Delsarte–Yudin bounds for 21 particles on the sphere S⁹ with the Riesz repulsion 1/r¹²

N = 21 classical particles lie on the unit sphere in ℝ¹⁰, and r is the chord between two. The energy E sums 1/r¹² over all 210 pairs, and E₀ is its minimum.

Bounds are rounded outwards (lower ones down, upper ones up). Gaps come from the printed bounds, and shares of the gap are rounded so that they add up.

With t = x·y = 1 − r²/2, a pair has f(t) = 1/(2 − 2t)⁶. The zonal polynomials of S⁹ are P₁ = t, P₂ = (10t² − 1)/9, P₃ = (4t³ − t)/3, P₄ = (56t⁴ − 24t² + 1)/33, … By the addition theorem, each structure factor S_k = 1 + (2/21) Σ_pairs P_k(t) is a sum of squares. For h = Σ c_k P_k,
E = 220.5 c₀ − 10.5 h(1) + Σ_pairs (f − h) + 10.5 Σ_(k≥1) c_k S_k,
so E₀ ≥ 220.5 c₀ − 10.5 h(1) if h ≤ f and c₁, c₂, … ≥ 0.

Where should h touch f? The uniform moments are ⟨t^j⟩ = 0, 1/10, 0, 1/40, … If S₁ to S_m vanished, a particle's 20 partners would have Σ t^j = 21⟨t^j⟩ − 1 = −1, 11/10, −1, −19/40, … up to j = m. Rule m, the Gauss or Radau quadrature for these sums, puts w partners at each root t of a polynomial. As f's derivatives are nonnegative, its Hermite interpolant there is an h ≤ f. Each has c_k ≥ 0, and proves E₀ ≥ 10.5 Σ w f. The last column is the rule's own 1 + Σ w P_(m+1)(t), which no real configuration can make negative. All entries are calculated from the unrounded t and w.
m | polynomial | t (w) | f(t) | lower bound | S_(m+1)
1 | 20t + 1 | −1/20 (20) | 0.01166 | 2.44 | −1.2
2 | (t + 1)(190t − 1) | −1 (1.1), 0.005 (18.9) | 0.0002441, 0.01613 | 3.203 | −0.13
3 | 100t² + 90t − 1 | −0.911 (1.32), 0.011 (18.68) | 0.0003208, 0.01669 | 3.278 | 2.4
At m = 4, the rule has a root outside (−1, 1). Rule 3 has S₅ = 0.38, S₆ = 1.3, S₇ = 0.59, S₈ = 1.4, S₉ = 0.82, and nothing negative up to k = 16, so by duality those degrees add nothing.

For an explicit h of degree 3, round the nodes to −0.9, −0.9, 0, 0 (doubled where h is tangent). Calculated unrounded and shown to 5 decimals, f's divided differences are
order 0: 0.00033, 0.00033, 0.01563, 0.01563
order 1: 0.00105, 0.01699, 0.09375
order 2: 0.01771, 0.08529
order 3: 0.07508
h = 0.00033 + 0.00105(t + 0.9) + 0.01771(t + 0.9)² + 0.07508(t + 0.9)²t
= 0.01563 + 0.09375t + 0.15286t² + 0.07508t³
= 0.03091 + 0.11252 P₁ + 0.13757 P₂ + 0.05631 P₃.
Here f − h = (t + 0.9)²t² f⁽⁴⁾(ξ)/24 ≥ 0, h(1) = 0.33731 and E₀ ≥ 3.27.

The best of 1000 numerical descents has, numerically, 4 kinds of site (8 + 6 + 6 + 1). Its pairs lie at t = −0.999 (×4), −0.966 (×6), −0.433 (×6), −0.159 (×15), −0.009 (×48), 0.0005 (×24), 0.004 (×48), 0.021 (×8), 0.025 (×15), 0.097 (×30), 0.185 (×6), where f = 0.0002448, 0.0002705, 0.001806, 0.006453, 0.01479, 0.01567, 0.01600, 0.01778, 0.01816, 0.02882, 0.05343 (at the unrounded t). Its verified energy gives 3.278 ≤ E₀ ≤ 3.564. Relative to the upper bound, the gap is 32% at degree 1, 10% at 2 and 8.0% at 3.

Of the remaining gap of 0.286, Σ (f − h) supplies 78.4% (all shares are uncertified, and from unrounded values). Here the trial's pairs are assigned to the relaxed optimum's nearest shell in t:
r | partners, relaxed | partners, trial | share of gap
1.406 | 18.7 | 19.05 | 77.3%
1.955 | 1.32 | 0.95 | 1.1%
The S_k supply 21.6%. Forbidding P_k at degree 3 adds the last column to the relative gap. A 0 means zero within the solvers' tolerance.
k | c_k | relaxed S_k | trial S_k | share of gap | loss
1 | 0.117 | 0 | 0.0047 | 2.0% | 86%
2 | 0.144 | 0 | 0.0053 | 2.9% | 23%
3 | 0.0589 | 0 | 0.077 | 16.7% | 2.1%

No slack term can exceed the gap, so a ground state has every r ≥ 1.08 (by interval bounds on the last f − h; the trial's least is 1.276) and S₁ ≤ 0.286/(10.5c₁) ≤ 0.24, or |Σx| ≤ 2.3.